Delsarte–Yudin and Cohn–Woo three-point bounds for 57 particles on the sphere S⁵ with the Riesz repulsion 1/√r

N = 57 classical particles lie on the unit sphere in ℝ⁶, and r is the chord between two. The energy E sums 1/√r over all 1596 pairs, and E₀ is its minimum.

Bounds are rounded outwards (lower ones down, upper ones up). The percentages that pairs and triples leave or close come from the printed bounds.

With t = x·y = 1 − r²/2, a pair has f(t) = 1/(2 − 2t)^(1/4). The zonal polynomials of S⁵ are P₁ = t, P₂ = (6t² − 1)/5, P₃ = (8t³ − 3t)/5, P₄ = (80t⁴ − 48t² + 3)/35, P₅ = (24t⁵ − 20t³ + 3t)/7, P₆ = (112t⁶ − 120t⁴ + 30t² − 1)/21, … By the addition theorem, each structure factor S_k = 1 + (2/57) Σ_pairs P_k(t) is a sum of squares. For h = Σ c_k P_k,
E = 1624.5 c₀ − 28.5 h(1) + Σ_pairs (f − h) + 28.5 Σ_(k≥1) c_k S_k,
so E₀ ≥ 1624.5 c₀ − 28.5 h(1) if h ≤ f and c₁, c₂, … ≥ 0.

Where should h touch f? The uniform moments are ⟨t^j⟩ = 0, 1/6, 0, 1/16, 0, 1/32, … If S₁ to S_m vanished, a particle's 56 partners would have Σ t^j = 57⟨t^j⟩ − 1 = −1, 17/2, −1, 41/16, −1, 25/32, … up to j = m. Rule m, the Gauss or Radau quadrature for these sums, puts w partners at each root t of a polynomial. As f's derivatives are nonnegative, its Hermite interpolant there is an h ≤ f. Each has c_k ≥ 0, and proves E₀ ≥ 28.5 Σ w f. The last column is the rule's own 1 + Σ w P_(m+1)(t), which no real configuration can make negative. All entries are calculated from the unrounded t and w.
m | polynomial | t (w) | f(t) | lower bound | S_(m+1)
1 | 56t + 1 | −0.018 (56) | 0.8372 | 1336.1 | −10
2 | (t + 1)(22t − 3) | −1 (7.6), 3/22 (48.4) | 0.7071, 0.8723 | 1356.3 | −10
3 | 20t² + 2t − 3 | −0.441 (25.7), 0.341 (30.3) | 0.7676, 0.9331 | 1368.02 | −2.7
4 | (t + 1)(24t² − 2t − 3) | −1 (1.65), −0.314 (29.44), 0.398 (24.91) | 0.7071, 0.7854, 0.9545 | 1369.832 | −1.7
5 | 16t³ + 8t² − 4t − 1 | −0.726 (6.46), −0.202 (27.8), 0.427 (21.74) | 0.7337, 0.8032, 0.9666 | 1370.350 | 1.6
At m = 6, the rule has a root outside (−1, 1). Rule 5 has S₇ = 3.2, S₈ = 0.29, S₉ = −0.43, S₁₀ = 1.4, S₁₁ = 1.3. Imposing S_k ≥ 0 up to k = 20 gives 1370.375.

For an explicit h of degree 5, round the nodes to −0.7, −0.7, −0.2, −0.2, 0.4, 0.4 (doubled where h is tangent). Calculated unrounded and shown to 6 decimals, f's divided differences are
order 0: 0.736428, 0.736428, 0.803428, 0.803428, 0.955443, 0.955443
order 1: 0.108298, 0.134001, 0.167381, 0.253357, 0.398101
order 2: 0.051405, 0.06676, 0.143294, 0.24124
order 3: 0.030709, 0.069576, 0.163243
order 4: 0.035334, 0.085152
order 5: 0.045289
h = 0.736428 + 0.108298(t + 0.7) + 0.051405(t + 0.7)² + 0.030709(t + 0.7)²(t + 0.2) + 0.035334(t + 0.7)²(t + 0.2)² + 0.045289(t + 0.7)²(t + 0.2)²(t − 0.4)
= 0.840772 + 0.209139t + 0.130721t² + 0.111067t³ + 0.098738t⁴ + 0.045289t⁵
= 0.86873 + 0.25928 P₁ + 0.158303 P₂ + 0.093005 P₃ + 0.043198 P₄ + 0.013209 P₅.
Here f − h = (t + 0.7)²(t + 0.2)²(t − 0.4)² f⁽⁶⁾(ξ)/720 ≥ 0, h(1) = 1.43573 and E₀ ≥ 1370.33.

Could real particles follow rule 5? Call its shells A, B, C. The polynomials ℓ_a = Σ ℓ_ak P_k that are 1 on shell a and 0 on the others are 0.1332 − 0.3735 P₁ + 1.3784 P₂, 0.4352 − 0.9053 P₁ − 2.5276 P₂, 0.4316 + 1.2788 P₁ + 1.1492 P₂. Sums of their products would be uniform averages, so a pair in shell c, at t, would carry 57 Σ ℓ_ak ℓ_bk P_k(t)/n_k − ℓ_a(1)δ_bc − ℓ_b(1)δ_ac triangles with the other sides a and b, where n_k = 1, 6, 20 counts harmonics. The table uses the unrounded t and ℓ, and takes each triangle on one of its sides.
ab on c | Gram determinant | count
AA on A | −1.345 | 0.114
AB on A | −0.307 | −0.319
AC on A | 0.214 | 5.662
BB on A | 0.333 | 13.013
BC on A | 0.375 | 15.111
CC on A | −0.157 | 0.966
BB on B | 0.862 | 12.468
BC on B | 0.771 | 11.315
CC on B | 0.521 | 6.915
CC on C | 0.608 | 11.607
The count is negative for AB on A. The count is positive, although a negative determinant forbids the triangle, for AA on A and CC on A.

For three distinct particles x, y, z let u = x·y, v = x·z, p = y·z − uv and q = (1 − u²)(1 − v²). The zonal polynomials of the azimuths about x become Q₀ = 1, Q₁ = p, Q₂ = (5p² − q)/4, Q₃ = (7p³ − 3pq)/4, Q₄ = (21p⁴ − 14p²q + q²)/8, Q₅ = (33p⁵ − 30p³q + 5pq²)/8, … Averaged over triples, M_k[i, j] = 55⟨u^i v^j Q_k⟩ + ⟨u^(i+j) (1 − u²)^k⟩ is positive semidefinite, by the same addition theorem, and the Gram determinant requires q ≥ p². A semidefinite program adds this up to total degree D, and interval arithmetic verifies its bound.
D | moments | nearest shells t (w) with w > 0.06, uncertified | lower bound | seconds
10 | 66 | −0.76 (4.8), −0.4 (7.7), −0.15 (22.1), 0.43 (21.3) | 1370.379 | 1.2
12 | 101 | …, −0.48 (5.6), −0.18 (24.3), 0.19 (0.9), 0.43 (20.4), 0.52 (0.6) | 1370.397 | 0.8
14 | 146 | …, −0.57 (5.1), −0.29 (10.3), −0.13 (16.5), 0.33 (2.9), 0.44 (18.6) | 1370.418 | 8.2
16 | 203 | …, −0.42 (7.3), −0.2 (14.3), −0.07 (8.4), 0.4 (13.4), 0.47 (7.8) | 1370.442 | 33

The best of 1000 numerical descents has, numerically, 11 kinds of site, with t from −0.976 to 0.555. Its verified energy gives 1370.442 ≤ E₀ ≤ 1370.586. Random positions average 1391.80, so the correlation energy (the amount that the upper bound saves) is 21.21. Pairs alone leave 0.99% of the correlation energy. Triples close 1.9% of that at D = 10, 10.4% at D = 12, 20.4% at D = 14 and 31.8% at D = 16, leaving 0.68%.

At D = 14 the gain over pairs (uncertified) falls to 88% without M₀, 34% without M₁, 33% without M₂, 46% without M₃, 94% without M₄ and 88% without M₅. It stays above 95% without q ≥ p². These tests don't cover the other constraints. At D = 16, S₁ to S₉ are 0, 0.00055, 0, 0.0027, 0.0081, 2.0, 2.3, 0.61, 0.18 in the relaxed optimum (where 0 means under 10⁻⁴) and 0, 3.9×10⁻⁵, 0.0020, 0.0022, 0.12, 2.1, 1.8, 0.73, 0.53 in the trial. On the trial, the certificate's slack comes from penalized triangles (38%), M₄ (16%), M₅ (12%), M₃ (11%), M₂ (10%) and smaller terms (13%). No pair's slack can exceed the gap, so interval bounds on it show that a ground state has every r ≥ 0.24.